Cutting a C₁₃H₁₃ radical with one hexagon into fragments: lower bounds in the Hubbard model

The molecule is C₁₃H₁₃, with the SMILES [CH2]C(=C)C1=CC=CC(=CC=C)C1=C. Its 13 carbons, numbered in that order, have one π orbital each, and the 13 bonds are 1–2–3, 4–5–…–11, 12–13, 2–4, 4–12 and 8–12. The Hamiltonian is H = −t Σ hᵢⱼ + U Σ nᵢ↑nᵢ↓, where hᵢⱼ = Σσ (c†ᵢσ cⱼσ + h.c.) hops along a bond. Here t = 1 and U = 6, so energies are in units of t.

We bound E₀, the lowest energy of this finite lattice model with 13 π electrons, using interacting pieces of at most six atoms.

Bounds are rounded outwards (lower ones down, upper ones up, after a tiny safety margin that can shift even round values). Gaps and percentages come from the printed numbers.

From above, the best determinant found gives −4.181 and a matrix-product state of bond dimension 200 gives E₀ ≤ −5.325, with a hopping energy of −9.75. For a lower bound, put xᵢ = nᵢ − 1 and qᵢ = xᵢ²/2. Since Σxᵢ = 0, the on-site terms equal 6Σqᵢ. If H is cut into pieces, E₀ is at least the sum of their lowest eigenvalues, each taken over all electron numbers N and spins S (Anderson's bound).

Start with the bonds. Each term is shared equally among those of the 13 pieces that contain it. Like pieces share a row.

piece | how many | N, S | energy ≥
−h₁₂ + 6q₁ + 2q₂ | 3 | 2, 0 | −0.8285
−h₂₄ + 2(q₂ + q₄) | 3 | 2, 0 | −1.2361
−h₄₅ + 2q₄ + 3q₅ | 3 | 2, 0 | −1.1085
−h₅₆ + 3(q₅ + q₆) | 3 | 2, 0 | −1.0001
−h₁₀,₁₁ + 3q₁₀ + 6q₁₁ | 1 | 2, 0 | −0.7604

So E₀ ≥ −3×0.8285 − 3×1.2361 − 3×1.1085 − 3×1.0001 − 0.7604 = −13.2800. The pieces' ground states disagree: ⟨q₂⟩ is 0.073 in {1, 2} but 0.138 in {2, 4} (the symmetry-averaged trial state has 0.075). Moving a little of a term to the piece where it contributes the higher energy raises the sum.

The next table tunes the shares, then adds a free-electron piece that spans the whole graph (its minimum is −Σ|one-electron levels|), and then lets overlapping pieces trade terms Sᵢ·Sⱼ, xᵢxⱼ and longer hops that cancel in the sum. A piece that lies inside a larger one is dropped. A linking piece is a bond that those rings miss, with its neighbours if that makes at most six.

pieces | how many | atoms in each | equal | tuned | free piece | trades | gap/hopping energy | seconds
bonds | 13 | 2 | −13.280 | −13.001 | −11.296 | −11.296 | 61% | 1.6
stars (an atom and its neighbours) | 9 | 3–4 | −7.522 | −6.247 | −6.247 | −6.163 | 8.6% | 4.0
connected triples | 17 | 3 | −8.481 | −7.471 | −7.471 | −7.358 | 21% | 6.6
hexagons with linking pieces | 5 | 4–6 | −6.886 | −5.784 | −5.784 | −5.674 | 3.6% | 15
connected sets of four | 25 | 4 | −8.583 | −6.042 | −6.042 | −5.923 | 6.1% | 21
bonds with all their neighbours | 9 | 4–6 | −7.421 | −5.842 | −5.842 | −5.731 | 4.2% | 26

For the hexagons with linking pieces, the three steps remove 71%, 0% and 7% of the equal shares' gap.

Here is a whole certificate on the hexagons with linking pieces, with the shares from the column “tuned” rounded. A piece's slack is its mean in the trial state less its bound.

piece | copies | N, S | energy ≥ | slack
−(h₁₂ + h₂₃ + h₂₄) − 0.4(h₄₅ + h₄,₁₂) + 6(q₁ + q₂ + q₃) + 5.4q₄ + 0.4q₅ − 0.1q₁₂ | 1 | 6, 0 | −1.560 | 0.115
−0.6h₄₅ − 0.1h₄,₁₂ − (h₅₆ + h₆₇) − 0.4h₇₈ + 0.6q₄ + 5.6q₅ + 6q₆ + 5.4q₇ − 0.1q₈ | 1 | 6, 0 | −1.478 | 0.110
−0.5(h₄,₁₂ + h₈,₁₂) − h₁₂,₁₃ + 5.9q₁₂ + 6q₁₃ | 1 | tie, 3 to 5 electrons | −0.898 | 0.071
−0.6h₇₈ − 0.8h₈₉ − 0.5h₈,₁₂ − 0.2h₉,₁₀ + 0.6q₇ + 6.2q₈ + 3.2q₉ − 0.1q₁₀ + 0.2q₁₂ | 1 | 5, 1/2 | −0.949 | 0.171
−0.2h₈₉ − 0.8h₉,₁₀ − h₁₀,₁₁ − 0.1q₈ + 2.8q₉ + 6.1q₁₀ + 6q₁₁ | 1 | 4, 0 | −0.937 | 0.031

So E₀ ≥ −1.560 − 1.478 − 0.898 − 0.949 − 0.937 = −5.822. The slacks add up to 0.498, which is this certificate's gap up to rounding, and 34% of that lies in the piece on {7, 8, 9, 10, 12}. The best entry in the table of all the cuts gives −5.674 ≤ E₀ ≤ −5.325.